Bounds along a uniform stretch of H₇⁵⁺ (pentagonal bipyramid)

Two electrons move in the continuum around fixed nuclei: H(1) and H(2) are the poles of a pentagonal bipyramid with every edge R, and H(3), H(4), H(5), H(6) and H(7) go round its equator. In atomic units Ĥ = h₁ + h₂ + 1/r₁₂ + 19.0412…/R, with h = −∇²/2 − 1/r_H(1) − 1/r_H(2) − 1/r_H(3) − 1/r_H(4) − 1/r_H(5) − 1/r_H(6) − 1/r_H(7), and the last term of Ĥ is the Coulomb energy among the centres. The point group is D5h, with H(1) at (0, 0, 0.53)R and H(3) at (0.85, 0, 0)R and the others placed by symmetry. Enclose the lowest singlet and triplet at R = 1.25, 2 and 3, and the two-electron levels between those sizes.

Bounds are rounded outwards (lower ones down, upper ones up), with a²L rounded down and the tangents' coefficients up. Gaps come from the printed numbers.

Certified lower bounds on the lowest few levels of h are:

R | 1a₁′ | 1e₁′ | 1a₂″ | 2a₁′
1.25 | −5.612 | −4.077 | −3.782 | −2.865
2 | −3.860 | −3.090 | −2.973 | −2.473
3 | −2.7497 | −2.3383 | −2.3359 | −2.0813

The electrons' repulsion is positive, so filling those levels gives a lower bound, called bare. Bazley's bound restores part of the repulsion, by the Cauchy–Schwarz inequality 1/r₁₂ ≥ (Q r₁₂ Q)⁻¹ on a set Q of orbital pairs. Correlated Gaussians give the upper bound. If that lies below Bazley's bound ρ on the next level of the same symmetry (or a later one, if several are treated together), their residual, weighted by the inverse kinetic energy, gives a third lower bound (Temple and Lehmann). The lowest singlet has no node and so is totally symmetric, while for other spins the lower bounds are taken over every symmetry and Gaussians are tried in the likeliest. The leading configurations' weights are uncertified. These first tables omit the Coulomb energy among the centres, and give in brackets the gap to the upper bound as a share of the trial function's mean electron repulsion W.

R | lowest singlet found | W | bare | Bazley | ρ | best enclosure
1.25 | ¹A₁′ (1a₁′)² 98% | 0.888 | −11.224 | −10.317 (5.4%) | −7.847 | [−10.2688716, −10.2688228] (0.0055%)
2 | ¹A₁′ (1a₁′)² 96% | 0.598 | −7.720 | −7.083 (3.3%) | −5.853 | [−7.0631315, −7.0630594] (0.012%)
3 | ¹A₁′ (1a₁′)² 94% | 0.410 | −5.4994 | −5.0468 (2.4%) | −4.484 | [−5.037149, −5.036920] (0.056%)

R | lowest triplet found | W | bare | Bazley | ρ | best enclosure
1.25 | ³E₁′ 1a₁′ 1e₁′ 99% | 0.626 | −9.689 | −9.064 (3.3%) | −7.472 | [−9.043798, −9.043627] (0.027%)
2 | ³E₁′ 1a₁′ 1e₁′ 99% | 0.440 | −6.950 | −6.500 (1.9%) | −5.212 | [−6.491976, −6.491785] (0.043%)
3 | ³E₁′ 1a₁′ 1e₁′ 98% | 0.314 | −5.0880 | −4.7626 (1.3%) | −4.129 | [−4.758890, −4.758491] (0.13%)

R | triplet − singlet with Bazley's bounds | with the best
1.25 | [1.2048228, 1.273373] | [1.2250248, 1.2252446]
2 | [0.5630594, 0.591215] | [0.5710834, 0.5713465]
3 | [0.274320, 0.288309] | [0.278030, 0.278658]

Scaling lengths by R turns R²Ĥ into a kinetic energy plus R times a fixed potential, so for the total energy R²E is concave. At each size a, adding the centres' unrounded energy gives totals L ≤ E ≤ U. Chords of a²L bound R²E from below, and the trial function, of kinetic energy T, gives the tangent a²T + a(U − T)R from above. U is raised by 0.0001, which covers the rounding of T for R ≥ a/2.

a | singlet [L, U] | T | a²L | tangent | halfway to the next size
1.25 | [4.9641, 4.9643] | 2.3744 | 7.7564 | 3.7100 + 3.2374R | E(1.625) ∈ [3.329, 3.386]
2 | [2.4574, 2.4577] | 1.2710 | 9.8296 | 5.0840 + 2.3734R | E(2.5) ∈ [1.729, 1.762]
3 | [1.3099, 1.3103] | 0.7881 | 11.7891 | 7.0929 + 1.5666R | —

a | triplet [L, U] | T | a²L | tangent | halfway to the next size
1.25 | [6.1891, 6.1895] | 3.0353 | 9.6704 | 4.7427 + 3.9428R | E(1.625) ∈ [4.124, 4.204]
2 | [3.0286, 3.0290] | 1.6733 | 12.1144 | 6.6932 + 2.7114R | E(2.5) ∈ [2.112, 2.152]
3 | [1.5881, 1.5887] | 1.0222 | 14.2929 | 9.1998 + 1.6995R | —